The Ising ferromagnet in a field on a two-dimensional net with coordination 4 and 5, from its Lee–Yang zeros

The infinite net has sites A, B, C and D in each cell (r₁,r₂). The bonds are A–A(1,0), A–B, A–B(1,0), A–D(0,−1), B–C, B–C(−1,0), C–D, C–D(−1,0), D–D(1,0) and their translates, where a bare letter means cell 0. Relative to all spins up, each bond of unlike spins has weight u = e^(−2βJ) = 3/5, and each down spin z = e^(−2βh) = 2/3. Bound p = lim (ln Z)/N per site.

Bounds, including that on the zeros' angle, are rounded outwards (lower ones down, upper ones up). Gaps come from the printed numbers.

By Lee and Yang all zeros lie at z = e^(iθ), so p is the mean of g(x) = ½ ln(1/9 + (2/3)x) over x = 2 − 2cos θ in [0, 4], and g's derivatives alternate in sign. The cluster expansion p = Σ bₖzᵏ gives cₖ = ⟨cos kθ⟩ = −k bₖ, and then ⟨x⟩ = 2 − 2c₁, ⟨x²⟩ = 6 − 8c₁ + 2c₂, and so on.

A cell has two sites of coordination 4 and two sites of coordination 5, nine bonds, two triangles and three four-rings. Expanding the density of down spins on Weitz's tree of self-avoiding walks gives, per cell of four sites:
4b₁ = 2u⁴ + 2u⁵, so c₁ = −324/3125
4b₂ = 2u⁶ + 4u⁷ − 4u⁹ − 4u¹⁰, so c₂ ≈ −0.07039
4b₃ = 4u⁸ + 10u⁹ − 18u¹¹ − (58/3)u¹² − 4u¹³ + 16u¹⁴ + (38/3)u¹⁵, so c₃ ≈ −0.05538
4b₄ = 2u⁹ + 10u¹⁰ + 20u¹¹ + 8u¹² − 68u¹³ − 104u¹⁴ + 115u¹⁶ + 122u¹⁷ + 18u¹⁸ − 76u¹⁹ − 48u²⁰, so c₄ ≈ −0.04882
4b₅ = 4u¹⁰ + 6u¹¹ + 22u¹² + 52u¹³ − 198u¹⁵ − 428u¹⁶ − 120u¹⁷ + 772u¹⁸ + 928u¹⁹ − (128/5)u²⁰ − 820u²¹ − 728u²² − 48u²³ + 384u²⁴ + (1002/5)u²⁵, so c₅ ≈ −0.04508
4b₆ = 2u¹¹ + 15u¹² + 36u¹³ + 34u¹⁴ + 94u¹⁵ − 5u¹⁶ − 740u¹⁷ − (4444/3)u¹⁸ − 498u¹⁹ + 3247u²⁰ + (17704/3)u²¹ + 684u²² − 7842u²³ − 7259u²⁴ + 848u²⁵ + 5700u²⁶ + (12608/3)u²⁷ − 46u²⁸ − 2004u²⁹ − (2668/3)u³⁰, so c₆ ≈ −0.03995
The next cₖ are about −0.0368, −0.0336, −0.0300, −0.0267.

For k = 0, 1, …, the moments mₖ = ⟨xᵏ⟩ begin 1, 6898/3125, then about 6.68865, 22.3764, 78.4585, 282.749. The means of (4 − x)xᵏ begin 5602/3125, then about 2.14079, 4.37817, 11.0472, 31.0851. These means, and the rules and series below, use the unrounded cₖ.

A Gauss, Radau or Lobatto rule replaces the spectrum by a few weighted nodes with the same moments up to order K, fixing none, one or both ends of x's range as nodes. The others are the roots of a polynomial that is orthogonal under the weight which vanishes at those ends. The rule integrates a Hermite interpolant of g, whose remainder has one sign, so rules with a node at 0 give lower bounds and the others upper bounds.
K = 1: Lobatto gives 0.4482 g(0) + 0.5518 g(4) ≈ −0.4924 + 0.2819, so p ≥ −0.211.
   Gauss gives g(2.207), so p ≤ 0.230.
K = 2: Radau gives 0.2715 g(0) + 0.7285 g(3.030) ≈ −0.2983 + 0.2756, so p ≥ −0.023.
   Radau gives 0.6389 g(1.194) + 0.3611 g(4) ≈ −0.0311 + 0.1845, so p ≤ 0.154.
K = 3: Lobatto gives 0.18647 g(0) + 0.53547 g(2.045) + 0.27806 g(4) ≈ −0.205 + 0.104 + 0.142, so p ≥ 0.041.
   Gauss, from the roots of x² − 4.1912x + 2.5629, gives 0.4587 g(0.7433) + 0.5413 g(3.448) ≈ −0.1146 + 0.2380, so p ≤ 0.124.
K = 4: Radau, from the roots of x² − 5.05246x + 5.17257, gives 0.1369953 g(0) + 0.419130 g(1.42656) + 0.443875 g(3.62590) ≈ −0.150505 + 0.012636 + 0.205864, so p ≥ 0.067.
   Radau, from the roots of x² − 3.194x + 1.372, gives 0.3523 g(0.5115) + 0.4279 g(2.683) + 0.2198 g(4) ≈ −0.1398 + 0.1373 + 0.1123, so p ≤ 0.110.

Gaps are relative to the last row's midpoint, p ≈ 0.0949, and K = 9 is skipped.
K | p ≥ | p ≤ | gap/p
5 | 0.080 | 0.103 | 24%
6 | 0.087 | 0.100 | 14%
7 | 0.0905 | 0.0976 | 7.5%
8 | 0.0924 | 0.0965 | 4.3%
10 | 0.0941 | 0.0956 | 1.6%
These rules and 10 exact moments took 3 s. Up to K = 2 the lower rules don't beat the trivial p ≥ 0. The cluster expansion begins with about 0.06912 + 0.01564 + 0.005470 + 0.002411 ≈ 0.09264. Over a range of z, until the bounds grow wide, K = 8 gives:
z | p ≥ | p ≤
1/10 | 0.010739 | 0.010740
1/4 | 0.028466 | 0.028468
1/2 | 0.06396 | 0.06431
2/3 | 0.0924 | 0.0965
3/4 | 0.106 | 0.118

The magnetization is M = ⟨(5/9)/(1/9 + (2/3)x)⟩. That function's derivatives have the opposite signs, so the K = 10 rules swap sides and give 0.708 ≤ M ≤ 0.737. The lowest node of the upper rule for p, x = 0.147, proves that zeros come within 0.386 radians of z = 1.